Interpolating in the repulsion: masses 3, 1 and ∞ and charges −1, −1 and 4/3

In the 3D continuum (ħ = 1), three particles with masses 3, 1 and ∞ and charges −1, −1 and 4/3 have
H = p₁²/6 + p₂²/2 + 1/r₁₂ − 4/(3r₁₃) − 4/(3r₂₃).
E is the bottom of the spectrum, with particle 3 fixed.

Final and intermediate bounds are rounded outwards (lower ones down, upper ones up), with their coefficients rounded in the safe direction. Gaps come from the printed bounds.

1. Bazley's bound. Without 1/r₁₂ the ground state is exp(−4r₁₃ − 4r₂₃/3), at −8/3 − 8/9 = −32/9, and the next level is 2/3 higher. That alone gives E ≥ −3.5556. The bare ground state has ⟨r₁₂⟩ = 3/8 + 3/(8/3) − (3·4² + 7·4·(4/3) + 3·(4/3)²)/(2·(16/3)³) = 615/512, so by Cauchy–Schwarz 1/r₁₂ is at least 1/(615/512) times its projector. That lifts this one state and leaves the next level where it is.
E ≥ −32/9 + min(1/(615/512), 2/3) = −26/9 ≥ −2.8889. Let E(c) be the energy with c/r₁₂ as the repulsion. The same value −26/9 already bounds E(0.801), since (2/3)·(615/512) ≤ 0.801, so the rest of the repulsion has gone unused.

2. A coupling at which nothing binds. Below the threshold, the deeper atom's energy, E(c) would be an eigenvalue (HVZ theorem), with an eigenfunction ψ. Following Lieb, take the inner product of its equation with r₁₃ψ. The p₁² term is positive by Hardy's inequality, particle 2's atom minus E(c) is positive, and particle 1's attraction gives minus its coupling. Adding the same for r₂₃ψ, c⟨(r₁₃ + r₂₃)/r₁₂⟩ is less than the sum of the attractive couplings, and it is at least c by the triangle inequality. At c = 4/3 + 4/3 = 8/3 no eigenvalue can lie below the threshold, so E(8/3) = −8/3.

3. Chords. E(c) is an infimum of linear functions, so it lies above its chords. More is true: after the best dilation a state has √(−⟨H⟩) = (net attraction)/(2√(kinetic energy)), which is linear in c, so their supremum √(−E) is convex and lies below its chords.
On the chord from c = 0 to 8/3, E = E(1) gives the far end the weight 1/(8/3) = 3/8:
E ≥ −(5/8)·(32/9) − (3/8)·(8/3) = −29/9 ≥ −3.2223,
E ≥ −((5/8)·√(32/9) + (3/8)·√(8/3))² ≥ −3.2073.
On the chord from c = 0.801 to 8/3, E = E(1) gives the far end the weight (1 − 0.801)/(8/3 − 0.801) = 597/5597:
E ≥ −(5000/5597)·(26/9) − (597/5597)·(8/3) ≥ −2.8652,
E ≥ −((5000/5597)·√(26/9) + (597/5597)·√(8/3))² ≥ −2.8648.

4. A trial state. Any state's mean energy bounds E from above. Put r₁₂ = x + y, r₁₃ = x + z, r₂₃ = y + z, with volume r₁₂r₁₃r₂₃ dx dy dz. For the weight exp(−αx − βy − γz), let Π = αβγ. In units of 1/Π³, the overlap (the integral of 1) is 2(α + β + γ)(αβ + αγ + βγ) − 4Π, and the integral of 1/r₁₂ is 2α²β² + (α + β + γ)Π. By parts, ψ = e^(−F) has ⟨p²⟩ = ⟨∇²F⟩/2. Between two exponentials with exponents a, b and a′, b′ at a particle, its p² gives (a + b)(a′ + b′) − (ab′ + a′b)(1 − cos θ), with θ the angle there, and the integral of 1 − cos θ₁ is 4α²(β + γ). Take ψ = φ + χ/3, with φ = exp(−10r₁₃ − r₂₃) and χ = exp(3r₁₂ − 9r₁₃ − 6r₂₃).
φ² has (α, β, γ) = (20, 2, 22), Π = 880 and overlap 2·44·524 − 4·880 = 42592. 1/r₁₂ gives 2·40² + 38720 = 41920, 1/r₁₃ gives 2·440² + 38720 = 425920 and 1/r₂₃ gives 2·44² + 38720 = 42592.
Then p₁² gives 10·425920 = 4259200 and p₂² gives 42592. The kinetic energy is (1/6)·4259200 + (1/2)·42592 = 2193488/3 and the net attraction is −41920 + (4/3)·425920 + (4/3)·42592 = 1748288/3.
φχ has (α, β, γ) = (16, 4, 26), Π = 1664 and overlap 2·46·584 − 4·1664 = 47072. 1/r₁₂ gives 2·64² + 76544 = 84736, 1/r₁₃ gives 2·416² + 76544 = 422656 and 1/r₂₃ gives 2·104² + 76544 = 98176. The three 1 − cos θ give 30720, 2688 and 54080.
Then p₁² gives 60·47072 + 30·30720 = 3745920 and p₂² gives 3·47072 + 3·2688 = 149280. The kinetic energy is (1/6)·3745920 + (1/2)·149280 = 698960 and the net attraction is −84736 + (4/3)·422656 + (4/3)·98176 = 1829120/3.
χ² has (α, β, γ) = (12, 6, 30), Π = 2160 and overlap 2·48·612 − 4·2160 = 50112. 1/r₁₂ gives 2·72² + 103680 = 114048, 1/r₁₃ gives 2·360² + 103680 = 362880 and 1/r₂₃ gives 2·180² + 103680 = 168480.
Then p₁² gives −3·114048 + 9·362880 = 2923776 and p₂² gives −3·114048 + 6·168480 = 668736. The kinetic energy is (1/6)·2923776 + (1/2)·668736 = 821664 and the net attraction is −114048 + (4/3)·362880 + (4/3)·168480 = 594432.
Relative to φ², the other two have the weights (2/3)·(55/104)³ ≈ 0.09860451 and (1/9)·(11/27)³ ≈ 0.007513534. The sums are about 47610.03 for the norm, 806256.9 for the kinetic energy and 647348.8 for the attraction.
Multiplying the exponents by λ gives ⟨H⟩ ≤ 16.9347λ² − 13.5968λ. At λ ≈ 0.4014, E ≤ −13.5968²/(4·16.9347) ≤ −2.7292.

Result: −2.8648 ≤ E ≤ −2.7292. Relative to the threshold's magnitude, 8/3, the gaps are 31.0% (no repulsion), 6.0% (Bazley), 18.5% (chord from 0), 17.9% (its square-root form), 5.1% (chord from 0.801) and 5.1% (square-root chord from 0.801). A large basis gives −2.7311 (uncertified), 0.1337 above the lower bound and 0.0019 below the upper. The last particle's binding energy is between 0.0625 and 0.1982.